Four estimates tested against bounds for hard-core bosons on two squares that share a corner

The bonds ⟨ij⟩ are 1–2, 1–3, 2–4, 3–4, 4–5, 4–6, 5–7, 6–7. N bosons, at most one to a site, have H = Σ [V nᵢnⱼ − t(bᵢ†bⱼ + bⱼ†bᵢ)]. On which side of the lowest eigenvalue E₀ do the usual estimates from three moments of a state φ fall?
  (a) N = 5; t = 1; V = 1; φ is built from a configuration of lowest energy
  (b) N = 5; t = 1; V = −2 on 1–2, 1–3, 5–7, 6–7 and 4 elsewhere; φ is spread over all configurations

Bounds are rounded outwards (lower ones down, upper ones up), while estimates and Ritz values are rounded to the nearest. Percentages come from the rounded numbers as printed.

(a) No off-diagonal element is positive, so by Perron–Frobenius some ground state is nonnegative and has every symmetry. Up to the site permutations (1 7)(2 5 3 6) and (2 3), the amplitudes (with their weights) are ψ₁ on 1111100 (4), ψ₂ on 1111001 (2), ψ₃ on 1110110 (2), ψ₄ on 1110101 (4), ψ₅ on 1101110 (4), ψ₆ on 1101101 (4), ψ₇ on 0111110 (1). The weight w counts the configurations that share an amplitude. H is symmetric for the squared norm Σ wψ², and ⟨H⟩ = Σ wψ(Hψ)/Σ wψ². On the amplitudes, H acts as
  (Hψ)₁ = 5ψ₁ − ψ₂ − ψ₃
  (Hψ)₂ = −2ψ₁ + 4ψ₂ − 2ψ₄
  (Hψ)₃ = −2ψ₁ + 2ψ₃ − 2ψ₄ − 2ψ₅
  (Hψ)₄ = −ψ₂ − ψ₃ + 3ψ₄ − 2ψ₆
  (Hψ)₅ = −ψ₃ + 4ψ₅ − 2ψ₆ − ψ₇
  (Hψ)₆ = −2ψ₄ − 2ψ₅ + 4ψ₆
  (Hψ)₇ = −4ψ₅ + 4ψ₇

φ = (0, 0, 1, 0, 0, 0, 0) has Hφ = (−1, 0, 2, −1, −1, 0, 0) and H²φ = (−7, 4, 10, −5, −6, 4, 4). Its means of H, H² and H³ are 4/2, 20/2, 112/2, so its energy is η = 2, with variance σ² = 6 and third central moment κ = 12. In the span of φ and Hφ, the Ritz values are η + y ± √(y² + σ²) with y = κ/(2σ²), here 3 ± √(1 + 6) ≈ 0.354, 5.646, and φ's squared overlap with the lower state is p = [1 + y/√(y² + σ²)]/2 ≈ 0.689.

For any positive ψ, the lowest level is a weighted average of the entry-by-entry ratios Hψ/ψ, as the overlap of ψ with that nonnegative ground state shows. So the least ratio is a lower bound (Barta), while ⟨H⟩ is an upper bound. ψ = (10, 15, 40, 25, 20, 19, 17) gives Hψ = (−5, −10, −30, −18, −15, −14, −12), with ratios of about −0.5, −0.67, −0.75, −0.72, −0.75, −0.74, −0.71. The least gives E₀ ≥ −3/4 = −0.75, and ⟨H⟩ = (−200 − 300 − 2400 − 1800 − 1200 − 1064 − 204)/(400 + 450 + 3200 + 2500 + 1600 + 1444 + 289) = −7168/9883 ≤ −0.7252.

Hence −0.75 ≤ E₀ ≤ −0.7252, a gap of 0.91% of the trial energy's depth below the best unsymmetrized configuration (at 2). Numerically (uncertified) E₀ ≈ −0.7258, so the lower bound has 98% of the slack.

Set against that enclosure, the estimates from φ (with the Ritz values and p unrounded) are
  Weinstein, η − σ: −0.449, above E₀
  Temple, η − σ²/(β − η) with the upper Ritz value for β: 0.354, above E₀
  Davidson, which multiplies the lower Ritz value's gain on η by 2 − p: −0.158, above E₀
  connected moments, η − σ⁴/κ: −1.000, below E₀
Temple's formula has returned the lower Ritz value, an upper bound: it needs a β that is at most the second level. Weinstein's interval η ± σ always holds some level, but here not the lowest.

(b) Now
  (Hψ)₁ = 8ψ₁ − ψ₂ − ψ₃
  (Hψ)₂ = −2ψ₁ + 4ψ₂ − 2ψ₄
  (Hψ)₃ = −2ψ₁ − 4ψ₃ − 2ψ₄ − 2ψ₅
  (Hψ)₄ = −ψ₂ − ψ₃ − 6ψ₄ − 2ψ₆
  (Hψ)₅ = −ψ₃ + 10ψ₅ − 2ψ₆ − ψ₇
  (Hψ)₆ = −2ψ₄ − 2ψ₅ + 4ψ₆
  (Hψ)₇ = −4ψ₅ + 16ψ₇

φ = (1, 1, 1, 1, 1, 1, 1) has Hφ = (6, 0, −10, −10, 6, 0, 12) and H²φ = (58, 8, 36, 70, 58, 8, 168). Its means of H, H² and H³ are 0/21, 1032/21, 1280/21, so η = 0, with σ² = 344/7 and κ = 1280/21. The Ritz values are 80/129 ± √(6400/16641 + 344/7) ≈ −6.417, 7.658, and p ≈ 0.544.

ψ = (4, 11, 41, 58, 4, 11, 1) gives Hψ = (−20, −80, −296, −422, −24, −80, 0), with ratios of about −5, −7.27, −7.22, −7.28, −6, −7.27, 0. The least gives E₀ ≥ −211/29 ≥ −7.2759, and ⟨H⟩ = (−320 − 1760 − 24272 − 97904 − 384 − 3520)/(64 + 242 + 3362 + 13456 + 64 + 484 + 1) ≤ −7.2517.

Hence −7.2759 ≤ E₀ ≤ −7.2517, a gap of 1.9% of the trial energy's depth below the best unsymmetrized configuration (at −6). Numerically E₀ ≈ −7.2539, so the lower bound has 91% of the slack.

Set against that enclosure, the estimates from φ (with the Ritz values and p unrounded) are
  Weinstein: −7.010, above E₀
  Temple: −6.417, above E₀
  Davidson: −9.343, below E₀
  connected moments: −39.621, below E₀